Two-electron density-matrix bounds for the H₆²⁺ ring at 2 Å, (4e, 6o)

The 6 protons lie in order on a regular polygon with the side 2 Å. H is the Coulomb Hamiltonian of 4 electrons in all 6 orbitals of STO-6G, taken as natural orbitals of the lowest ¹Ag. This finite model is defined by its integrals in double precision, and its lower bounds say nothing about the continuum.

Orbitals (D2h labels; main atomic weights):
1 (ag): σ
2 (b₁u): σ; H1/H4 1s 67%, H2/H3/H5/H6 1s 33%
3 (b₂u): σ
4 (ag): σ*; H1/H4 1s 67%, H2/H3/H5/H6 1s 33%
5 (b₃g), 6 (b₁u): σ*

The determinant Φ with occupations |022000⟩ lies at −1.4576 hartree. E is H's lowest singlet eigenvalue, in millihartree (mEh) from there, and −E will be called the correlation energy. How closely does each positivity condition bound E, and what does it forbid?

Energy bounds are rounded outwards (lower ones down, upper ones up). The gaps and percentages that follow come from the printed numbers, and are rounded down where marked ≥.

⟨H⟩ is linear in the one- and two-electron density matrices (the moments), so its minimum under conditions that every state obeys is a lower bound, here certified in interval arithmetic. The minimizing moments are called the optimum. With annihilators a, occupations n = a†a and their total N, ⟨B†B⟩ ≥ 0 for any linear combination B of monomials aa (D), a†a† (Q) or a†a (G). For aaa (T1) or a†aa (T2), the three-electron terms cancel in ⟨B†B + BB†⟩ ≥ 0. The moments are spin-invariant, and obey the sum rules ⟨X(N − 4)⟩ = ⟨XS_z⟩ = 0 for X = 1 or a†a. So the 4 electrons form 3 singlet and 3 triplet pairs, and the 8 holes 10 and 18. The 117 distinct moments fill blocks of these sizes.
operators | Ag | B₃g | B₁u | B₂u
D, Q, spin 0 | 8 | 4 | 5 | 4
D, Q, spin 1 | 2 | 4 | 5 | 4
G, spin 0 | 10 | 8 | 10 | 8
G, spin 1 | 10 | 8 | 10 | 8
T1, spin 1/2 | 18 | 17 | 18 | 17
T1, spin 3/2 | 4 | 6 | 4 | 6
T2, spin 1/2 | 56 | 52 | 56 | 52
T2, spin 3/2 | 22 | 23 | 22 | 23

Full CI (33 ¹Ag functions) gives a state Ψ with the leading weights |022000⟩ 0.280, |220000⟩ 0.185, |202000⟩ 0.185, |111010⟩ 0.077, |200200⟩ 0.073, |200020⟩ 0.073 and occupations 1.206, 1.121, 1.121, 0.264, 0.264, 0.025. With such a weight, Φ may lie well above the Hartree–Fock determinant, which would make relative gaps look smaller. Another singlet lies only about 3.9 mEh higher, so an optimum may resemble a mixture of states more than Ψ. Ψ proves E ≤ −435.66 and is numerically exact, so a lower bound's gap to that is its own slack. Among cheaper upper bounds, CISD (16 functions) gives −350 and CISDT (25 functions) gives −429.8.

In the ladder, Pauli caps each spin orbital at one electron. An eigenvalue is the least value of a condition's mean square over B with coefficients of norm 1, and the last column has those below −10⁻⁵ of the next two conditions, at each optimum.
conditions | E ≥ | gap | gap over −E | seconds | eigenvalues
D | −779 | 343.34 | 79% | 0.01 | Q −0.49, G −1.1
D+Pauli | −779 | 343.34 | 79% | 0.01 | Q −0.49, G −1.1
DQ | −678 | 242.34 | 56% | 0.02 | G −0.80, T1 −0.39
DG | −470.1 | 34.44 | 7.9% | 0.02 | Q −0.082, T1 −0.13
DQG | −468.8 | 33.14 | 7.6% | 0.03 | T1 −0.058, T2 −0.13
DQG+T1 | −459.1 | 23.44 | 5.4% | 0.04 | T2 −0.035
DQG+T2 | −449.28 | 13.62 | 3.1% | 0.1 | T1 −0.0037
DQG+T1+T2 | −449.17 | 13.51 | 3.1% | 0.1 | –

The D+Pauli optimum violates Q, for example on orbitals 1, 2 [σ]. Take B₁ = a†₂↑a†₂↓ and B₂ = a†₁↑a†₁↓.
rounded mean of | Ψ | D+Pauli
B₁†B₁ = (1−n₂↑)(1−n₂↓) = 1 − n₂↑ − n₂↓ + n₂↑n₂↓ | 0.394 | 0.750
B₂†B₂ = (1−n₁↑)(1−n₁↓) = 1 − n₁↑ − n₁↓ + n₁↑n₁↓ | 0.311 | 0.544
B₁†B₂ = a₂↓a₂↑a†₁↑a†₁↓ = a†₁↑a†₁↓a₂↓a₂↑ | −0.266 | −1.013
In the last column the cross term's size exceeds the Cauchy–Schwarz limit √(0.750×0.544) = 0.639. For B = B₁ + B₂, ⟨B†B⟩ = 0.750 + 0.544 − 2×1.013 = −0.732, against 0.173 in Ψ. In all, Q closes 29% of the D+Pauli gap. Imposing this 2×2 block alone gives E ≥ −776, or 3.0% of the gain from Q. All of Q on these 2 orbitals gives E ≥ −771, or 7.9% of that gain.

The DQ optimum violates G, for example on orbitals 1, 2 [σ]. Take B₁ = a†₂↓a₁↓ and B₂ = a†₁↑a₂↑.
rounded mean of | Ψ | DQ
B₁†B₁ = n₁↓(1−n₂↓) = n₁↓ − n₁↓n₂↓ | 0.379 | 0.278
B₂†B₂ = (1−n₁↑)n₂↑ = n₂↑ − n₁↑n₂↑ | 0.336 | 0.180
B₁†B₂ = a†₁↓a₂↓a†₁↑a₂↑ = a†₁↑a†₁↓a₂↓a₂↑ | −0.266 | −0.710
In the last column the cross term's size exceeds the Cauchy–Schwarz limit √(0.278×0.180) = 0.224. For B = B₁ + B₂, ⟨B†B⟩ = 0.278 + 0.180 − 2×0.710 = −0.962, against 0.183 in Ψ. In all, G closes 86% of the DQ gap. Imposing this 2×2 block alone gives E ≥ −674, or 1.9% of the gain from G. All of G on these 2 orbitals gives E ≥ −673, or 2.4% of that gain.

The DG optimum violates Q, for example on orbitals 1, 2, 3 [σ]. Take B₁ = a†₂↑a†₂↓, B₂ = a†₃↑a†₃↓ and B₃ = a†₁↑a†₁↓.
rounded mean of | Ψ | DG
B₁†B₁ = (1−n₂↑)(1−n₂↓) = 1 − n₂↑ − n₂↓ + n₂↑n₂↓ | 0.394 | 0.240
B₂†B₂ = (1−n₃↑)(1−n₃↓) = 1 − n₃↑ − n₃↓ + n₃↑n₃↓ | 0.394 | 0.240
B₃†B₃ = (1−n₁↑)(1−n₁↓) = 1 − n₁↑ − n₁↓ + n₁↑n₁↓ | 0.311 | 0.154
B₁†B₂ = a₂↓a₂↑a†₃↑a†₃↓ = a†₃↑a†₃↓a₂↓a₂↑ | 0.156 | −0.163
B₁†B₃ = a₂↓a₂↑a†₁↑a†₁↓ = a†₁↑a†₁↓a₂↓a₂↑ | −0.266 | −0.134
B₂†B₃ = a₃↓a₃↑a†₁↑a†₁↓ = a†₁↑a†₁↓a₃↓a₃↑ | −0.266 | −0.134
For B = B₁ + B₂ + B₃, the last column gives ⟨B†B⟩ = 0.240 + 0.240 + 0.154 − 2×0.163 − 2×0.134 − 2×0.134 = −0.228, against 0.347 in Ψ. In all, Q closes 3.8% of the DG gap. Imposing this 3×3 block alone gives E ≥ −469.1, or 77% of the gain from Q. All of Q on these 3 orbitals gives E ≥ −469.1, or 77% of that gain.

The DQG optimum violates T1, for example on orbitals 1, 2, 3 [σ] and 4 [σ*]. Take B₁ = a₄↑a₃↓a₃↑, B₂ = a₄↑a₂↓a₂↑ and B₃ = a₄↑a₁↓a₁↑ (braces are anticommutators).
rounded mean of | Ψ | DQG
{B₁†, B₁} = n₃↑n₃↓n₄↑ + (1−n₃↑)(1−n₃↓)(1−n₄↑) = 1 − n₃↑ − n₃↓ − n₄↑ + n₃↑n₃↓ + n₃↑n₄↑ + n₃↓n₄↑ | 0.321 | 0.232
{B₂†, B₂} = n₂↑n₂↓n₄↑ + (1−n₂↑)(1−n₂↓)(1−n₄↑) | 0.312 | 0.232
{B₃†, B₃} = n₁↑n₁↓n₄↑ + (1−n₁↑)(1−n₁↓)(1−n₄↑) | 0.369 | 0.165
{B₁†, B₂} = [n₄↑ + (1−n₄↑)]a†₃↑a†₃↓a₂↓a₂↑ = a†₃↑a†₃↓a₂↓a₂↑ | 0.156 | −0.124
{B₁†, B₃} = [n₄↑ + (1−n₄↑)]a†₃↑a†₃↓a₁↓a₁↑ = a†₃↑a†₃↓a₁↓a₁↑ | −0.266 | −0.117
{B₂†, B₃} = [n₄↑ + (1−n₄↑)]a†₂↑a†₂↓a₁↓a₁↑ = a†₂↑a†₂↓a₁↓a₁↑ | −0.266 | −0.117
For B = B₁ + B₂ + B₃, the last column gives ⟨B†B + BB†⟩ = 0.232 + 0.232 + 0.165 − 2×0.124 − 2×0.117 − 2×0.117 = −0.087, against 0.250 in Ψ. In all, T1 closes 29% of the DQG gap. Imposing this 3×3 block alone gives E ≥ −468.0, or 8.2% of the gain from T1. All of T1 on these 4 orbitals gives E ≥ −467.7, or 11% of that gain.

The DQG optimum violates T2, for example on orbitals 1, 2, 3 [σ] and 5 [σ*]. Take B₁ = a†₅↓a₂↑a₁↑ and B₂ = a†₁↓a₃↑a₁↑.
rounded mean of | Ψ | DQG
{B₁†, B₁} = n₁↑n₂↑(1−n₅↓) + (1−n₁↑)(1−n₂↑)n₅↓ = n₅↓ + n₁↑n₂↑ − n₁↑n₅↓ − n₂↑n₅↓ | 0.212 | 0.366
{B₂†, B₂} = n₁↑(1−n₁↓)n₃↑ + (1−n₁↑)n₁↓(1−n₃↑) | 0.083 | −0.006
{B₁†, B₂} = [n₁↑ + (1−n₁↑)]a†₁↓a†₂↑a₅↓a₃↑ = a†₁↓a†₂↑a₅↓a₃↑ | 0.072 | 0.079
The last column's −0.006 for B₂ is already impossible, and the cross term makes it worse. For B = B₁ − 3B₂, ⟨B†B + BB†⟩ = 0.366 − 9×0.006 − 6×0.079 = −0.162, against 0.527 in Ψ. In all, T2 closes 59% of the DQG gap. Imposing this 2×2 block alone gives E ≥ −468.6, or 1.0% of the gain from T2. All of T2 on these 4 orbitals gives E ≥ −467.0, or 9.2% of that gain.

The DQG+T1 optimum violates T2, for example on orbitals 2, 3 [σ] and 4, 5 [σ*]. Take B₁ = a†₄↓a₅↑a₂↑, B₂ = a†₅↓a₄↑a₂↑ and B₃ = a†₄↓a₄↑a₃↑.
rounded mean of | Ψ | DQG+T1
{B₁†, B₁} = n₂↑(1−n₄↓)n₅↑ + (1−n₂↑)n₄↓(1−n₅↑) = n₄↓ − n₂↑n₄↓ + n₂↑n₅↑ − n₄↓n₅↑ | 0.134 | 0.083
{B₂†, B₂} = n₂↑n₄↑(1−n₅↓) + (1−n₂↑)(1−n₄↑)n₅↓ | 0.125 | 0.080
{B₃†, B₃} = n₃↑n₄↑(1−n₄↓) + (1−n₃↑)(1−n₄↑)n₄↓ | 0.046 | 0.008
{B₁†, B₂} = −[n₂↑ + (1−n₂↑)]a†₅↑a†₅↓a₄↓a₄↑ = −a†₅↑a†₅↓a₄↓a₄↑ | −0.081 | −0.065
{B₁†, B₃} = [(1−n₄↓) + n₄↓]a†₂↑a†₅↑a₄↑a₃↑ = a†₂↑a†₅↑a₄↑a₃↑ | 0.014 | 0.019
{B₂†, B₃} = −[n₄↑ + (1−n₄↑)]a†₂↑a†₄↓a₅↓a₃↑ = −a†₂↑a†₄↓a₅↓a₃↑ | 0.021 | 0.032
For B = B₁ + B₂ − B₃, the last column gives ⟨B†B + BB†⟩ = 0.083 + 0.080 + 0.008 − 2×0.065 − 2×0.019 − 2×0.032 = −0.061, against 0.073 in Ψ. In all, T2 closes 42% of the DQG+T1 gap. Imposing this 3×3 block alone gives E ≥ −458.5, or 6.0% of the gain from T2. All of T2 on these 4 orbitals gives E ≥ −458.3, or 8.1% of that gain.

The optima's moments, here and above, are uncertified. In this selection, n with no arrow counts both spins, and S is an orbital's spin.
rounded mean of | Ψ | DQG+T1+T2 | DQG+T1 | DQG | DQ
n₁ | 1.206 | 1.510 | 1.522 | 1.523 | 1.110
n₂, n₃ | 1.121 | 0.960 | 0.959 | 0.977 | 0.916
n₄, n₅ | 0.264 | 0.234 | 0.225 | 0.205 | 0.445
n₆ | 0.025 | 0.102 | 0.111 | 0.112 | 0.168
a†₂↑a†₂↓a₁↓a₁↑ | −0.266 | −0.084 | −0.107 | −0.117 | −0.710
a†₄↑a†₄↓a₂↓a₂↑ | −0.164 | −0.042 | −0.074 | −0.035 | −0.454
a†₃↑a†₃↓a₂↓a₂↑ | 0.156 | −0.087 | −0.022 | −0.124 | 0.669
S₁·S₄ | −0.062 | −0.008 | 0.019 | 0.010 | 0.000
S₂·S₃ | −0.059 | −0.166 | −0.139 | −0.185 | 0.000

So −449.17 ≤ E ≤ −435.66. CISD provably holds at least 350/468.8 ≥ 74.6% of the correlation energy by DQG, and 350/449.17 ≥ 77.9% by DQG+T1+T2.